Lower bounds from spin-reflection positivity for an acyclic C₁₀H₁₂ non-Kekulé diradical in the Pariser–Parr–Pople model

The molecule is C₁₀H₁₂, with the SMILES [CH2]C(=C)C(=C)C([CH2])=CC=C. Its 10 carbons, numbered in that order, have one π orbital each, and the nine bonds are 1–2–3, 4–5, 6–7, 8–9–10, 2–4, 4–6 and 6–8. The Hamiltonian is H = −t Σ hᵢⱼ + U Σ nᵢ↑nᵢ↓ + Σ Vᵢⱼ(nᵢ − 1)(nⱼ − 1), where hᵢⱼ = Σσ (c†ᵢσ cⱼσ + h.c.) hops along a bond. Here t = 2.4 eV and U = 11.26 eV. The geometry is idealized as flat, with bonds of 1.4 Å and 120° angles; 1–2–4–5, 2–4–6–8, 4–6–8–9 and 6–8–9–10 are trans. The last sum has each pair of atoms once. At r Å apart, Vᵢⱼ is Ohno's form U/√(1 + (Ur/14.4)²) rounded to 0.01 eV, which at the shortest distances gives 7.59 eV at 1.40 Å, 5.25 eV at 2.425 Å and 4.68 eV at 2.80 Å.

E(M) is the lowest energy of this finite lattice model with 10 π electrons and Sᶻ = M, that is, with total spin at least M. We certify these energies and the spin gap.

Bounds are rounded outwards (lower ones down, upper ones up), unless marked ≈. Differences and percentages come from the printed numbers, and errors marked < are rounded up.

Atoms 1, 3, 4, 7, 8 and 10 form one sublattice, against four in the other, and we start from half the difference, M = 1. Exchange particles and holes for the down spins, with a sign on one sublattice. A state becomes a 210×210 matrix W, indexed by the occupations a of six up electrons and b of six down holes. H acts as L(W) = TW + WT + D∘W, where T is the spinless hopping, ∘ multiplies entries, and D(a, b) = ½Σᵢⱼ Vᵢⱼ(aᵢ − bᵢ)(aⱼ − bⱼ) with Vᵢᵢ = 11.26 eV. Moving one electron from atom 1 to 2 costs D = 11.26 − 7.59 = 3.67 eV. The matrix V has no eigenvalue below 1.75 eV, so the cross term −a·Vb is minus a Gram matrix.

Replacing a Hermitian W by |W| can't raise that term and changes no other, so some lowest state has W₀ ⪰ 0 (Lieb). If W ≻ 0 and L(W) ⪰ eW, then E(1) tr(W₀W) = tr(W₀L(W)) ≥ e tr(W₀W). This matrix form of Barta's bound needs only 210×210 factorizations for 44,100 amplitudes. The Hückel levels are ±5.221, ±3.883, ±2.702, ±1.483 and 0 (twice) eV. W = 1 has L(W) = 2T, so the lowest six give e ≈ 2×(−13.289) = −26.578 eV. The best determinant found gives −17.63294 eV and a converged Lanczos vector −18.76142 eV. Errors below are measured from the latter, as shares of the correlation energy between the two, 1.12848 eV.

The matrix exp(−βT) is a projected spin-density-wave state, and multiplying its entries by exp(−gD), a Jastrow factor, keeps it positive (β and g are in 1/eV). With tr W² = 1 and δ = 10⁻⁷ added to the diagonal, the largest e and the Rayleigh quotient bracket E(1) (a dash is below −100):

β | g = 0 | g = 0.02 | g = 0.05 | g = 0.07 | g = 0.1
0.3 | [−26.5, −16.6] | [−20.8, −16.4] | [−20.4, −15.9] | [−20.6, −15.5] | [−21.1, −14.7]
0.5 | [–, −17.5] | [−60, −17.7] | [−21.7, −17.79] | [−19.62, −17.6] | [−20.1, −17.3]
0.7 | [–, −17.4] | [–, −17.86] | [−34, −18.20] | [−21.5, −18.27] | [−20.1, −18.15]
1.5 | [–, −16.9] | [–, −17.5] | [−57, −18.20] | [−40, −18.45] | [−28.4, −18.59]
3 | [–, −16.7] | [–, −17.4] | [−75, −18.09] | [−60, −18.37] | [−48, −18.55]
10 | [–, −16.7] | [–, −17.3] | [–, −18.07] | [–, −18.36] | [–, −18.54]

The best lower bound here, at β = 0.5 and g = 0.07, errs by 76%, and the best upper bound, at β = 1.5 and g = 0.1, by 15%. The latter state's own lower bound is worse than that of W = 1. Lanczos vectors grown from W = 1 needn't be positive, so δ is tuned for their lower bounds.

steps | least eigenvalue of W | δ | E(1) ≥ | error | E(1) ≤ | error
4 | −0.04 | 0.1 | −21.62 | 253% | −15.700 | 271%
8 | −0.01 | 0.1 | −20.04 | 113% | −18.337 | 38%
12 | −0.02 | 0.3 | −22.45 | 327% | −18.728 | 3.0%
16 | −0.004 | 0.1 | −22.36 | 319% | −18.7594 | 0.18%
24 | −5×10⁻⁵ | 3×10⁻⁴ | −18.95 | 17% | −18.76141 | 0.00089%
32 | −5×10⁻⁶ | 3×10⁻⁵ | −18.88 | 11% | −18.76142 | <0.0009%

After 89 Lanczos steps, W's eigenvalues begin 0.919, 0.212, 0.173, 0.165 and 0.139. With δ = 10⁻⁹ it proves −18.76143 ≤ E(1) ≤ −18.76142 eV, in 0.4 s. Other sectors go the same way.

M | size of W | free electrons | E(M) ≥ | E(M) ≤ | E(M) − E(M − 1)
0 | 252 | −26.578 | −18.7615 | −18.7614 | –
1 | 210 | −26.578 | −18.7615 | −18.7614 | [−0.0001, 0.0001]
2 | 120 | −23.612 | −16.6875 | −16.6874 | [2.0739, 2.0741]
3 | 45 | −18.208 | −12.6798 | −12.6797 | [4.0076, 4.0078]
4 | 10 | −10.442 | −7.2139 | −7.2138 | [5.4658, 5.4660]
5 | 1 | 0.000 | 0.0000 | 0.0000 | [7.2138, 7.2139]

So E(1) belongs to a triplet, no state lies more than 0.0001 eV below it, and the lowest state of higher spin is 2.0739 to 2.0741 eV above it, against 2.966 eV for free electrons.